Making a bootstrap see the offset charge of a loop of three Josephson junctions

Superconducting islands 1 and 2 and the ground, 0, are joined by the junctions 1–0, 1–2 (flux phase π) and 2–0. A junction of the default area, 1, has capacitance C and Josephson energy 3, in units of e²/2C. A further capacitance 2C joins each of 1–0 and 2–0. H = 4(n − g)ᵀc⁻¹(n − g) + V, where c is the capacitance matrix in units of C, nⱼ = −i ∂/∂φⱼ counts Cooper pairs, with no cut-off, the offset charges are g = (0.25, 0.5), and
  V = −3 cos φ₁ − 3 cos φ₂ + 3 cos(φ₁ − φ₂).
Bound the ground energy E₀.

Bounds, including those on ε and the shift, are rounded outwards (lower ones down, upper ones up). Gaps and percentages come from the printed numbers.

Here c = [4, −1; −1, 4], so the charging energy at g = 0 is (16n₁² + 8n₁n₂ + 16n₂²)/15. With the offsets it is (16n₁² + 8n₁n₂ + 16n₂² − 12n₁ − 18n₂ + 6)/15. With uⱼ = exp(iφⱼ), n − g has the same commutators as n, so squares alone can't prove more than the ground energy at g = 0. But charges are integers, which makes each of these products P nonnegative:
  n₁(n₁ − 1), n₂(n₂ − 1), (n₁ + n₂)(n₁ + n₂ − 1), (n₁ − n₂)(n₁ − n₂ + 1)

The bound that ignores the offset is min ε, where ε is the local energy of any exp F at g = 0. Take
  F = 0.9 cos φ₁ + 0.9 cos φ₂ − 0.8 cos(φ₁ − φ₂)
  ∂₁F = −0.9 sin φ₁ + 0.8 sin(φ₁ − φ₂)
  ∂₂F = −0.9 sin φ₂ − 0.8 sin(φ₁ − φ₂)
  ε = −1.376 − 1.464 cos φ₁ − 1.464 cos φ₂ + 0.432 cos 2φ₁ + 0.216 cos(φ₁ + φ₂) + 1.504 cos(φ₁ − φ₂) + 0.432 cos 2φ₂ − 0.576 cos(2φ₁ − φ₂) − 0.576 cos(φ₁ − 2φ₂) + 0.512 cos(2φ₁ − 2φ₂)
A sum of squares proves ε ≥ −3.07, so E₀ ≥ −3.07. On the charge states (−1, 0), (0, 0), (0, 1), (1, −1), (1, 1),
  H = [34/15, −1.5, 0, 0, 0; −1.5, 0.4, −1.5, 1.5, 0; 0, −1.5, 4/15, 0, −1.5; 0, 1.5, 0, 2.4, 0; 0, 0, −1.5, 0, 16/15],
and the vector (0.35, 1, 0.94, −0.34, 0.46) gives E₀ ≤ −2.04.

Level L imposes ⟨O†O⟩ ≥ 0 on products of up to L of V's exponentials, or up to L − 1 and one charge, and ⟨O†PO⟩ ≥ 0 on products of up to L − 1. The duals are checked exactly. The gap is the distance to the best upper bound, relative to the shift E₀(g) − E₀(0) ≈ 0.0960.

L | free moments | lower bound without P | with P | gap | seconds
1 | 20 | −3.084 | −3.084 | 6.2 | 0.03
2 | 98 | −2.62508 | −2.58378 | 0.96 | 0.4
3 | 248 | −2.592 | −2.515 | 0.24 | 10

A trial state with all |nⱼ| ≤ 15 gives E₀ ≤ −2.492. At g = 0, the last bound without P and a similar trial state put E₀(0) in [−2.592, −2.588], so the shift lies in [0.073, 0.100]. At level 2 the heaviest term with P is about 0.34 O†PO, with P = n₂(n₂ − 1) and O ≈ 1 + 0.2u₁ − 0.3u₂ − 0.2u₂⁻¹ + 0.2u₁⁻¹ + 0.2u₁u₂⁻¹ + 0.2u₁⁻¹u₂, rounded to tenths and without any smaller terms.

kept at level 2 (selected cases) | lower bound | part of the full gain
no P | −2.62508 | 0%
only ⟨P⟩ ≥ 0 | −2.62508 | 0%
only single islands' P | −2.58378 | 100%
only P = n₁(n₁ − 1) | −2.61529 | 23.7%
only P = n₂(n₂ − 1) | −2.59225 | 79.5%
only P = (n₁ + n₂)(n₁ + n₂ − 1) | −2.62460 | 1.2%
everything | −2.58378 | 100%

The last optimum without P has ⟨n⟩ = g, and its least ⟨P⟩ is ⟨n₂(n₂ − 1)⟩ = 0.084, so ⟨P⟩ ≥ 0 by itself doesn't exclude it.

As the first offset varies:

g₁ | E₀, from level 2 and a trial state
0 | [−2.593, −2.521]
0.1 | [−2.593, −2.516]
0.2 | [−2.589, −2.502]
0.3 | [−2.578, −2.480]
0.4 | [−2.57, −2.45]